Bosons at fillings 1/2, 1 and 6 of the lowest Landau level, with V₀ = 1, V₂ = 0.2, V₄ = 0.1 and V₆ = 0.1

Spinless bosons on the infinite plane are confined to the lowest Landau level, with ν particles per flux quantum. A pair with relative angular momentum m costs Vₘ, with V₀ = 1, V₂ = 0.2, V₄ = 0.1 and V₆ = 0.1, and all others zero. We bound e, the least energy per particle, in this projected model.

Bounds are rounded outwards: lower ones down, and upper ones (the trial states' energies) up. Gaps and percentages come from the printed numbers.

The guiding centres Rⱼ have a structure factor s = ⟨|Σⱼ exp(ik·Rⱼ)|²⟩/N ≥ 0, averaged over angles and without the mean density's peak. Write x = k² and [f] = ∫s f exp(−x/2) dx. A particle has on average aₘ = 2ν − 2(−1)ᵐ + [Lₘ] ≥ 0 partners of relative angular momentum m, with Laguerre's Lₘ(x). The statistics make aₘ = 0 for odd m. With U = L₀ + 0.2L₂ + 0.1L₄ + 0.1L₆ = 7/5 − (7/5)x + (23/20)x² − (2/5)x³ + (1/15)x⁴ − (1/200)x⁵ + (1/7200)x⁶, e = ½ΣVₘaₘ = 1.4ν − 1.4 + [U]/2. Since s ≥ 0, any W ≤ U has [W] ≤ [U]. A certificate is a W whose moment the constraints bound from below. Interval arithmetic proves each inequality for all x > 0.

ν = 1/2.
W = 0.538L₀ − 0.29L₁ − 0.124L₃ + 0.022L₄ − 0.038L₅ + 0.08L₆ = 0.188 + 0.284x + 0.58x²/2 − 1.184x³/6 + 1.032x⁴/24 − 0.442x⁵/120 + 0.08x⁶/720 ≤ U

x | 0.5 | 1 | 2.1 | 4 | 6.7 | 10 | 14.9
U | 0.942 | 0.812 | 0.931 | 1.116 | 2.737 | 7.956 | 46.37
W | 0.380 | 0.604 | 0.931 | 1.026 | 2.729 | 7.472 | 46.24

So [W] = 2.184 − 0.376ν + 0.538a₀ + 0.022a₄ + 0.08a₆, and e ≥ −0.7 + 0.998 = 0.298.

ν = 1.
W = −0.44L₁ − 0.08L₃ + 0.06L₄ − 0.01L₅ + 0.09L₆ = −0.38 − 0.05x + 1.37x²/2 − 1.86x³/6 + 1.36x⁴/24 − 0.53x⁵/120 + 0.09x⁶/720 ≤ U

x | 0.5 | 1 | 2 | 4 | 6.5 | 10 | 13.9 | 23.4
U | 0.942 | 0.812 | 0.916 | 1.116 | 2.502 | 7.956 | 25.86 | 3180
W | −0.269 | −0.003 | 0.553 | 1.036 | 2.437 | 7.620 | 23.92 | 2930

So [W] = 1.36 + 0.76ν + 0.06a₄ + 0.09a₆, and e ≥ 1.06.

ν = 6.
W = −0.37L₁ − 0.11L₃ − 0.05L₅ + 0.05L₆ = −0.48 + 0.65x − 0.08x²/2 − 0.39x³/6 + 0.5x⁴/24 − 0.25x⁵/120 + 0.05x⁶/720 ≤ U

x | 0.5 | 1 | 2 | 4 | 6.2 | 13.3
U | 0.942 | 0.812 | 0.916 | 1.116 | 2.186 | 19.10
W | −0.172 | 0.084 | 0.411 | 0.804 | 2.163 | 17.42

So [W] = 1.16 + 0.96ν + 0.05a₆, and e ≥ 7 + 3.46 = 10.46.

From above, a condensate with one vortex in each cell of area 2π has e = νΣU(G²) exp(−G²/2), over all reciprocal vectors. The triangular lattice's first shells, of six each, have G² = 4π/√3 times 1, 3 and 4, where U = 3.478, 1696 and 18490. The table sums all shells, unrounded. Laughlin's 1/p state has aₘ = 0 for m < p, so its energy is at most the largest that the constraints then allow.

State | ν = 1/2 | ν = 1 | ν = 6
triangular vortex lattice | 1.101 | 2.21 | 13.21
square vortex lattice | 1.011 | 2.03 | 12.13
Laughlin fluid | 0.769 (1/2) | – | –
domains of Laughlin's 1/2 and a vortex lattice | – | 2.24 (lattice at ν = 5/4) | –

Optimized lower bounds follow, first from the pair constraints up to a given m, and last with one group of them left out.

Constraints | ν = 1/2 | ν = 1 | ν = 6 | Time
m ≤ 6 | 0.299 | 1.09 | 10.56 | 0.03 s
m ≤ 7 | 0.299 | 1.09 | 10.56 | 0.03 s
m ≤ 11 | 0.339 | 1.17 | 10.82 | 0.05 s
m ≤ 15 | 0.346 | 1.18 | 10.83 | 0.06 s
m ≤ 19 | 0.346 | 1.18 | 10.84 | 0.08 s
m ≤ 19 without the statistics' zeros | 0 | 0 | 6.99 | –
m ≤ 19 without aₘ ≥ 0 | 0.085 | 1.04 | 10.66 | –

With gaps relative to the best trial energy:
At ν = 1/2, 0.346 ≤ e ≤ 0.769 (55%).
At ν = 1, 1.18 ≤ e ≤ 2.03 (42%).
At ν = 6, 10.84 ≤ e ≤ 12.13 (11%).

The first amplitudes at the relaxations' optima are uncertified, and 0 means under 0.0005.

m | 0 | 2 | 4 | 6
ν = 1/2: aₘ with pair constraints | 0 | 3.14 | 0.65 | 0
ν = 1: aₘ with pair constraints | 0.77 | 6.82 | 2.27 | 0
in the best trial state | 2.36 | 5.65 | 2.26 | 3.24
ν = 6: aₘ with pair constraints | 12.86 | 32.34 | 23.63 | 0
in the best trial state | 14.16 | 33.92 | 13.54 | 19.45